Lehmann's bounds on three ¹A₁ levels of BH₃⁶⁺ (triangle with a long tail, R = 1.25 bohr)

Two electrons move in the continuum around fixed nuclei: H(1), H(2) and B form an equilateral triangle of side R, and H(3) is a distance 2R beyond B, on the line from the triangle's centre, where R = 1.25. In atomic units Ĥ = h₁ + h₂ + 1/r₁₂, with h = −∇²/2 − 1/r_H(1) − 1/r_H(2) − 5/r_B − 1/r_H(3). Energies omit the nuclear repulsion, 1/1.25 + 2·5/1.25 + 5/2.5 + 2·1/3.637 ≈ 11.350. The point group is C2v, with H(1) at (0, 0.63, −1.12), H(2) at (0, −0.63, −1.12), B at (0, 0, −0.04) and H(3) at (0, 0, 2.46). In the sector ¹A₁ (totally symmetric), the levels are E₀ ≤ E₁ ≤ …, with each multiplet counted once. Enclose the lowest few together.

Energy bounds are rounded outwards (lower ones and ρ down, upper ones up), and certified gaps are rounded up. Heights above E₀ and their percentages come from the printed bounds.

The states of h below −1.54 are counted by the eigenvalues above 1 of its Birman–Schwinger kernel. Expanding that in 2024 Sturmians, with a bound on the rest, shows that eigenvalue number 31 is at most 0.963, so there are only 30: 13×a₁ + 7×b₂ + 7×b₁ + 3×a₂. Gaussian orbitals |i⟩ approximate those, and 7×a₁ + 4×b₂ + 3×b₁ + a₂ more allow for correlation. Bounds on their residuals prove h ≥ Σ eᵢ|i⟩⟨i| − 1.54(1 − P), where P projects on all 45. These are the main ones used below, with their radius about the centre of charge, their mean inverse distance from each kind of centre (which shows where they sit) and their e:

orbital | √⟨r²⟩ | ⟨1/r_H(1)⟩ | ⟨1/r_B⟩ | ⟨1/r_H(3)⟩ | e
1a₁ | 0.350 | 0.80 | 5.00 | 0.40 | −14.508
2a₁ | 1.15 | 1.26 | 1.25 | 0.31 | −5.759
3a₁ | 1.2 | 0.55 | 1.30 | 0.50 | −4.718
4a₁ | 1.7 | 0.83 | 0.82 | 0.41 | −3.256
5a₁ | 2.2 | 0.51 | 0.65 | 0.83 | −3.024
6a₁ | 1.8 | 0.61 | 0.68 | 0.35 | −2.810
7a₁ | 2.3 | 0.51 | 0.66 | 0.48 | −2.685

Without repulsion a configuration has its bare energy, the sum of its e. A state with an electron outside P is only known to lie above −14.508 − 1.54 = −16.048, a ceiling on every bound from these orbitals. Bazley's projection restores part of the repulsion: by Cauchy–Schwarz, 1/r₁₂ is at least the operator that is (Q r₁₂ Q)⁻¹ on a set Q of configurations and 0 elsewhere, so that replacement lowers every level.

Alone in Q, a configuration is lifted by 1/⟨r₁₂⟩, which is less than its true ⟨1/r₁₂⟩, while the others stay at their bare energies. The lowest few are:

sector | configuration | bare | ⟨r₁₂⟩ | bare + 1/⟨r₁₂⟩ | ⟨1/r₁₂⟩
¹A₁ | (1a₁)² | −14.508 − 14.508 = −29.016 | 0.4378 | −26.73 | 3.12
¹A₁ | 1a₁ 2a₁ | −14.508 − 5.759 = −20.267 | 1.068 | −19.33 | 1.25
¹A₁ | 1a₁ 3a₁ | −14.508 − 4.718 = −19.226 | 1.112 | −18.33 | 1.26
¹A₁ | 1a₁ 4a₁ | −14.508 − 3.256 = −17.764 | 1.618 | −17.15 | 0.816
¹A₁ | 1a₁ 5a₁ | −14.508 − 3.024 = −17.532 | 2.089 | −17.05 | 0.658
¹A₁ | 1a₁ 6a₁ | −14.508 − 2.810 = −17.318 | 1.720 | −16.74 | 0.683
¹A₁ | 1a₁ 7a₁ | −14.508 − 2.685 = −17.193 | 2.210 | −16.74 | 0.628

That projection supplies a ρ ≤ Eₙ. Take the lowest n Ritz functions ψ of K correlated Gaussians, with upper bounds λ and residuals r = (Ĥ − λ)ψ. If their matrix of (Ĥ − x)(Ĥ − ρ) has k negative eigenvalues, then at least k levels lie between x and ρ, so Eₙ₋ₖ > x. That is Lehmann's bound. Even with half its kinetic energy, h is certified to stay above −30. So with T the electrons' kinetic energy and any s > 0, Ĥ + c ≥ (T + s)/2 for c = 60 + s/2. Dividing the product by Ĥ + c gives a weighted bound, in which (ρ + c)μ takes the place of ‖r‖² when x is near λ, for a certified μ ≥ 2⟨r|(T + s)⁻¹|r⟩. For comparison, "one by one" estimates the gap from applying that to single functions from the top down, each taking as its ρ the better of the result for the level above and Bazley's bound on it.

¹A₁ has 20·21/2 (a₁⊗a₁) + 11·12/2 (b₂⊗b₂) + 10·11/2 (b₁⊗b₁) + 4·5/2 (a₂⊗a₂) = 341 configurations. With Q made from the lowest orbitals:

orbitals | size of Q | E₀ ≥ | E₁ ≥ | E₂ ≥ | E₃ ≥
1 | 1 | −26.732 | −20.267 | −19.226 | −17.764
2 | 3 | −26.701 | −19.311 | −19.226 | −17.764
3 | 4 | −26.699 | −19.309 | −19.226 | −17.764
4 | 5 | −26.696 | −19.307 | −19.226 | −17.764
6 | 10 | −26.654 | −19.305 | −18.289 | −17.764
9 | 21 | −26.644 | −19.262 | −18.275 | −17.318
13 | 38 | −26.627 | −19.253 | −18.251 | −17.134
30 | 153 | −26.610 | −19.237 | −18.231 | −17.110
37 | 232 | −26.541 | −19.198 | −18.186 | −17.094
45 | 341 | −26.251 | −19.143 | −18.122 | −17.077

Take n = 3, ρ = −17.077, s = 20 and c = 70. In brackets is each Ritz value's gap to its weighted lower bound, with both rounded outwards:

K | λ₀ | λ₁ | λ₂ | seconds
12 | −25.992 (2.516) | −18.926 (7.737) | −17.948 (7.433) | 0.3
24 | −26.028 (0.190) | −19.079 (1.249) | −18.059 (1.712) | 0.8
48 | −26.039 (0.022) | −19.102 (0.208) | −18.080 (0.348) | 2.6
96 | −26.0408 (0.0030) | −19.106 (0.018) | −18.084 (0.046) | 7.9
192 | −26.04100 (0.00043) | −19.1066 (0.0031) | −18.0852 (0.0065) | 26
384 | −26.041024 (0.000039) | −19.10664 (0.00042) | −18.08529 (0.00089) | 100

At K = 384, the certified gaps compare with the estimates from the matrix's diagonal alone:

level | ‖r‖²/(ρ − λ) | unweighted gap | μ(ρ + c)/(ρ − λ) | weighted gap | one by one
E₀ | 3.10/8.964024 ≈ 0.35 | 0.35 | 6.35×10⁻⁶·52.923/8.964024 ≈ 3.7×10⁻⁵ | 0.000039 | 4.7×10⁻⁵
E₁ | 2.96/2.02964 ≈ 1.5 | 1.8 | 1.56×10⁻⁵·52.923/2.02964 ≈ 0.00041 | 0.00042 | 0.00079
E₂ | 2.82/1.00829 ≈ 2.8 | 2.5 | 1.69×10⁻⁵·52.923/1.00829 ≈ 0.00089 | 0.00089 | 0.00089

level | leading configurations (uncertified) | best enclosure | height above E₀
E₀ | (1a₁)² 98% | [−26.041063, −26.041024] | —
E₁ | 1a₁ 2a₁ 96% | [−19.10706, −19.10664] | [6.933964, 6.934423] (±0.0033%)
E₂ | 1a₁ 3a₁ 93% | [−18.08618, −18.08529] | [7.954844, 7.955773] (±0.0058%)